Two-sided bounds on the ionization energies of 2,2,2-trifluoroethanol

2,2,2-Trifluoroethanol, C₂H₃F₃O, has the SMILES OCC(F)(F)F, whose order numbers its heavy atoms. The conformer taken has these (x, y, z) in Å: O1 (0.06, −0.53, −1.54), C2 (0.17, 0.45, −0.53), C3 (0.04, −0.14, 0.86), F4 (0.08, 0.83, 1.80), F5 (1.02, −1.02, 1.13), F6 (−1.14, −0.80, 0.98), H on O1 (−0.81, −0.95, −1.45), H on C2 (−0.59, 1.25, −0.62), H on C2 (1.16, 0.91, −0.63). Ĥ is the Coulomb Hamiltonian of 8 electrons (42 more are frozen) in 7 orbitals: 22a² 23a² 24a² 25a² of Hartree–Fock (RHF) in cc-pVDZ, and the span of their 3 most occupied MP2 natural virtuals. Its rounded integrals define a finite-basis problem, not the continuum one. Energies are in eV, with totals counted from E(RHF) = −450.690 Eh. The Fock levels are 22a −16.95 (37% on O1), 23a −16.81 (29% on O1), 24a −14.59 (43% on O1), 25a −13.20 (67% on O1), 26a 16.67, 27a 22.48 and 28a 26.67. Percentages are uncertified weights of orbitals on atoms and, below, of vectors in excitations i → a of the RHF determinant (only the largest are listed).

ψ is the lowest of 490 ¹A states (in C₁). Bound the vertical ionization energies I₁ ≤ I₂ ≤ …, counted within each symmetry, to ²A states of C₂H₃F₃O⁺ in the same orbitals, with trial spaces of up to n + 1 holes and n particles (1h, 2h1p, …) and sharp floors under higher levels. Bounds are rounded outwards. Widths are taken from the printed bounds; other table entries, intermediate steps and diagnostics use unrounded values.

As exceptions, the intervals for I + ε and comparisons between bounds come from the printed numbers. In the tables, the Ritz value θ₁ is an upper bound, and so is rounded up.

A converged Temple bound fixes ψ's energy at −1.1027. Counted from there, Ritz values θ_j are upper bounds on I_j. Let W be the Gram matrix of their residuals, with W₁₁ = σ₁². Let β_m be level m + 1, rounded down after an untimed diagonalization and proved by a Cholesky factorization, so that I_(m+1) ≥ β_m. If θ_m < β_m, the eigenvalues of the m×m matrix θ_j δ_jk − W_jk/√((β_m − θ_j)(β_m − θ_k)) are lower bounds on I₁ to I_m (Lehmann; Temple for m = 1).

²A has 784 states, beginning with 93% 25a hole, 94% 24a hole, 92% 23a hole and 92% 22a hole, and β₁ = 14.11, β₂ = 16.22 and β₃ = 16.77. The bare 25a hole has θ = 13.201 + 1.103, and 52% of its variance is from 2h1p terms; its largest part is 11% 25a² → 28a. At 3h2p, θ₁ = 12.223, θ₂ = 14.143, W₁₁ = 3.667, W₂₂ = 2.925 and |W₁₂| = 0.03267. Temple gives I₁ ≥ 12.223 − 3.667/(14.11 − 12.223) ≈ 10.27. For m = 2 the diagonal is 12.223 − 3.667/3.997 = 11.31 and 14.143 − 2.925/2.077 = 12.73, and the coupling 0.03267/√(3.997×2.077) = 0.0113, so I₁ ≥ 11.30 and I₂ ≥ 12.73.
space | size | ms | θ₁ | σ₁ | I₁ ≥ (m = 1) | I₁ ≥ (m = 2) | I₁ ≥ (m = 3) | I₂ without β₁ | I₃ without β₂
1h | 4 | 1 | 14.31 | 9.90 | – | −136 | – | [−36.84, 15.69] | ≤ 17.92
2h1p | 52 | 1 | 12.72 | 5.41 | −8.28 | −10.45 | – | [4.35, 14.75] | ≤ 17.20
3h2p | 244 | 3 | 12.23 | 1.91 | 10.27 | 11.30 | 10.57 | [12.73, 14.15] | [13.08, 16.26]
4h3p | 540 | 12 | 12.186 | 0.599 | 11.998 | 12.095 | 12.061 | [13.91, 14.12] | [14.19, 16.24]
5h4p | 732 | 26 | 12.1820 | 0.144 | 12.1711 | 12.1768 | 12.1774 | [14.1061, 14.1118] | [16.199, 16.228]
6h5p | 780 | 33 | 12.1819 | 0.0305 | 12.1813 | 12.1815 | 12.1816 | [14.1115, 14.1117] | [16.2188, 16.2273]
At 5h4p, m = 3 is 2.4 times as tight as Temple.

The best bounds, including those from β, compare with Koopmans' theorem (ε is the Fock level, as rounded) as follows, for the distinct tabulated levels enclosed to within 2 eV:
state | largest part | I | width/I | Koopmans' −ε | I + ε
1 ²A | 93% 25a hole | [12.1816, 12.1819] | 0.0025% | 13.20 | [−1.0184, −1.0181]
2 ²A | 94% 24a hole | [14.1115, 14.1117] | 0.0014% | 14.59 | [−0.4785, −0.4783]
3 ²A | 92% 23a hole | [16.22, 16.2273] | 0.045% | 16.81 | [−0.5900, −0.5827]